Ground state of a quantum graph with one independent loop and three Dirichlet ends

The wires are AB, BC, BD, CE, DO, EO of length 1; AE, CF, GI, IJ, AO of length 2; DG, GH, IK of length 3. On each, the Hamiltonian is −d²/dx². At an end marked O, ψ = 0. At the vertices A to K, ψ is continuous and its outgoing slopes add up to zero. Bound the lowest level λ₁.

Bounds are rounded outwards (lower ones down, upper ones up), and the tabulated energies are rounded up. Gaps come from the printed bounds.

The total length is 25, and cutting CF, DG, GH, GI, IJ or IK would isolate a part from O, so rearrangement onto an interval with one free end gives λ₁ ≥ π²/2500 ≥ 0.00394.

The torsion function w solves −w″ = 1. Its vertex values, named after the vertices, obey Σ(own − neighbour's)/ℓ = Σℓ/2, summed over a vertex's wires, of lengths ℓ:

4A − 2B − E = 5
−2A + 6B − 2C − 2D = 3
−2B + 5C − 2E − F = 4
−6B + 14D − 2G = 15
−A − 2C + 5E = 4
−C + F = 2
−2D + 7G − 2H − 3I = 24
−2G + 2H = 9
−3G + 8I − 3J − 2K = 21
−I + J = 2
−2I + 2K = 9

So (A, B, C, D, E, F, G, H, I, J, K) = (66, 86, 81, 99, 52, 97, 375, 411, 471, 487, 507)/8.

wire | ℓ | w, with x from the first end | maximum | ∫w | ∫w²
AB | 1 | 33/4 + 3x − x²/2 | 43/4 at B | 115/12 | 92
AE | 2 | 33/4 + x/8 − x²/2 | 8.258 at x = 1/8 | 185/12 | 119
BC | 1 | 43/4 − x/8 − x²/2 | 43/4 at B | 505/48 | 111
BD | 1 | 43/4 + 17x/8 − x²/2 | 99/8 at D | 559/48 | 136
CE | 1 | 81/8 − 25x/8 − x²/2 | 81/8 at C | 403/48 | 72
CF | 2 | 81/8 + 2x − x²/2 | 97/8 at F | 275/12 | 263
DG | 3 | 99/8 + 13x − x²/2 | 375/8 at G | 729/8 | 3066
GH | 3 | 375/8 + 3x − x²/2 | 411/8 at H | 1197/8 | 7468
GI | 2 | 375/8 + 7x − x²/2 | 471/8 at I | 1277/12 | 5686
IJ | 2 | 471/8 + 2x − x²/2 | 487/8 at J | 1445/12 | 7251
IK | 3 | 471/8 + 3x − x²/2 | 507/8 at K | 1485/8 | 11491
AO | 2 | 33/4 − 25x/8 − x²/2 | 33/4 at A | 107/12 | 51
DO | 1 | 99/8 − 95x/8 − x²/2 | 99/8 at D | 301/48 | 52
EO | 1 | 13/2 − 6x − x²/2 | 13/2 at E | 10/3 | 15

For a positive function, the least value of −w″/w is a lower bound (Barta), so λ₁ ≥ 1/max w ≥ 0.01577. As a trial state, w gives λ₁ ≤ ∫w/∫w² ≈ 750.2/35873, at most 0.02092.

A bound on λ₂ comes from the trace of the Green function. Between vertices it is the inverse R of the conductance matrix, and 24R has the lower triangle

A: 20
B: 12 20
C: 10 14 25
D: 6 10 7 17
E: 8 8 12 4 16
F: 10 14 25 7 12 73
G: 6 10 7 17 4 7 89
H: 6 10 7 17 4 7 89 161
I: 6 10 7 17 4 7 89 89 137
J: 6 10 7 17 4 7 89 89 137 185
K: 6 10 7 17 4 7 89 89 137 137 209

Setting ψ = 0 at all vertices lowers no level, and reduces Σ1/λₙ by T = Σℓ(Rᵤᵤ + Rᵤᵥ + Rᵥᵥ)/3 = (52 + 88 + 59 + 47 + 53 + 246 + 369 + 1017 + 630 + 918 + 1449 + 40 + 17 + 16)/72 = 1667/24. It leaves the lowest levels π²/9 and π²/9. So 1/λ₁ ≤ T + 9/π², or λ₁ ≥ 0.01421, and 1/λ₂ ≤ T + 18/π² − 1/0.02092, or λ₂ ≥ 0.0425.

The energy of w is 750.2/35873 ≈ 0.020913, and its variance is 25/35873 − 0.020913² ≈ 0.00025955. Temple's bound is 0.020913 − 0.00025955/(0.0425 − 0.020913), so λ₁ ≥ 0.00888, no better than Barta's 0.01577. Each further step solves −v″ = w and replaces w by v. The table gives its energy and variance, and Temple's bound both with λ₂ ≥ 0.0425 and with λ₂ ≥ 0.141, which an exact count of levels proves.

step | upper | variance | lower, with 0.0425 | with 0.141 | smaller gap/upper | time so far
1 | 0.020913 | 0.0002596 | 0.00888 | 0.01875 | 10% | <1 ms
2 | 0.0195887 | 2.64×10⁻⁶ | 0.019473 | 0.019566 | 0.12% | 3 ms
3 | 0.01957104 | 3.7×10⁻⁸ | 0.01956942 | 0.01957073 | 0.0016% | 6 ms
4 | 0.01957077708 | 5.58×10⁻¹⁰ | 0.0195707527 | 0.0195707724 | 2.4×10⁻⁵% | 8 ms